The transverse-field Ising model on a 10-site fragment of the simple cubic lattice, at Γ = 1

With Pauli matrices on 10 sites, H = C − Γ Σ Xᵢ and C = Σ J ZᵢZⱼ over 13 bonds:
J = 2 on 2–5, 4–5, 5–6, 5–9
J = 1 on 1–2, 1–4
J = −1 on 2–3, 3–6, 4–8, 5–7, 6–10, 8–9, 9–10
Bound the lowest energy E₀.

Bounds are rounded outwards (lower ones down, upper ones up), and the values g(b) are rounded down before they are summed. Errors come from the printed bounds.

C is least, −17, in 2 configurations, such as {1,5,7} down. So −17 − 10×1 = −27 ≤ E₀ ≤ −17. Give each site half of its bonds' energy, of size at most ½Σ|J|. Xᵢ anticommutes with that, so E₀ ≥ −√(1² + 0.5²) − 4×√(1² + 1²) − 4×√(1² + 2²) − √(1² + 4.5²) ≥ −20.329.

No off-diagonal element is positive, so E₀ ≥ min Hψ/ψ over configurations, for any ψ > 0 (Barta). Take ψ = r^(C/2) with r = 0.742. If flipping site i raises C by 2bᵢ, then Hψ/ψ = Σ g(bᵢ) with g(b) = −b/2 − 0.742ᵇ, which is at least −4.569 at b = 9, −3.624 at 7, −2.725 at 5, −2.304 at 4, −1.909 at 3, −1.551 at 2, −1.242 at 1, −1 at 0, −0.848 at −1, −0.817 at −2, −0.948 at −3, −1.3 at −4, −1.947 at −5, −4.576 at −7, −10.168 at −9. The worst configuration at each value of C:
C | configurations | down spins of the worst | Hψ/ψ
−17 | 2 | {1,5,7} | g(9) + 4g(4) + 4g(2) + g(1) ≥ −21.231
−15 | 2 | {1,5} | g(7) + 4g(4) + 4g(2) + g(−1) ≥ −19.892
−13 | 8 | {5,7} | g(9) + 2g(4) + 5g(2) + g(1) + g(−2) ≥ −18.991
−11 | 8 | {5} | g(7) + 2g(4) + 5g(2) + g(−1) + g(−2) ≥ −17.652
−9 | 44 | {1,2,5,7} | g(5) + 3g(4) + 2g(2) + g(1) + 2g(0) + g(−4) ≥ −17.281
−7 | 44 | {1,2,5} | 3g(4) + g(3) + 2g(2) + 2g(0) + g(−1) + g(−4) ≥ −16.071
−5 | 104 | {1,3,4,5,7} | g(5) + g(4) + 3g(2) + g(1) + 2g(0) + g(−2) + g(−4) ≥ −15.041
−3 | 104 | {1,3,4,5} | g(4) + g(3) + 3g(2) + 2g(0) + g(−1) + g(−2) + g(−4) ≥ −13.831
−1 | 196 | {1} | 4g(2) + g(1) + 4g(0) + g(−7) ≥ −16.022
1 | 196 | {1,7} | 4g(2) + 4g(0) + g(−1) + g(−9) ≥ −21.22
3 | 104 | {} | 3g(2) + g(1) + 2g(0) + 3g(−2) + g(−7) ≥ −14.922
5 | 104 | {7} | 3g(2) + 2g(0) + g(−1) + 3g(−2) + g(−9) ≥ −20.12
7 | 44 | {3} | 2g(2) + g(1) + g(0) + 4g(−2) + g(−4) + g(−7) ≥ −14.488
9 | 44 | {3,7} | 2g(2) + g(0) + g(−1) + 4g(−2) + g(−4) + g(−9) ≥ −19.686
11 | 8 | {3,8} | g(2) + g(1) + 5g(−2) + 2g(−4) + g(−7) ≥ −14.054
13 | 8 | {3,7,8} | g(2) + g(−1) + 5g(−2) + 2g(−4) + g(−9) ≥ −19.252
15 | 2 | {1,2,4,5,6,7,9} | g(1) + 4g(−2) + 4g(−4) + g(−7) ≥ −14.286
17 | 2 | {1,2,4,5,6,9} | g(−1) + 4g(−2) + 4g(−4) + g(−9) ≥ −19.484
So Barta's bound is E₀ ≥ −21.231.

The eigenvector certifies −18.95328 ≤ E₀ ≤ −18.95327. It has mean X ≈ 0.38, and weight ≈ 0.63 on the 2 minima of C. Optimized Barta and Rayleigh bounds, with sizes counted after symmetry, and errors from that upper end relative to the 1.95327 that it gains below −17:
  log ψ ∝ C (1 parameter): −21.225 (116%) and −18.678 (14%)
  a weight per bond (7 parameters): −20.098 (59%) and −18.693 (13%)
  + ZᵢZⱼ at distance 2 (18 parameters): −19.202 (13%) and −18.892 (3.1%)
  + all ZᵢZⱼ (27 parameters): −19.115 (8.3%) and −18.892 (3.1%)
  + any function of each bᵢ (34 parameters, 0.2 s): −19.002 (2.5%) and −18.935 (0.94%)
Minimizing ⟨H⟩ subject only to ⟨O†O⟩ ≥ 0 needs no enumeration. It gives −19.154 (10%; 88 moments) with O spanned by 1 and single Paulis, −19.154 (10%; 167 moments) with bond ZZ too and −18.967 (0.70%; 896 moments, 0.6 s) with all bond strings.

The two simple lower bounds at other fields, each retuned:
Γ | anticommutation ≥ | r | Barta ≥ | E₀ ≤
0.25 | −17.26 | 0.63 | −17.72 | −17.12
3 | −35.53 | 0.8616 | −35.90 | −32.45
10 | −101.98 | 0.9518 | −102.00 | −100.63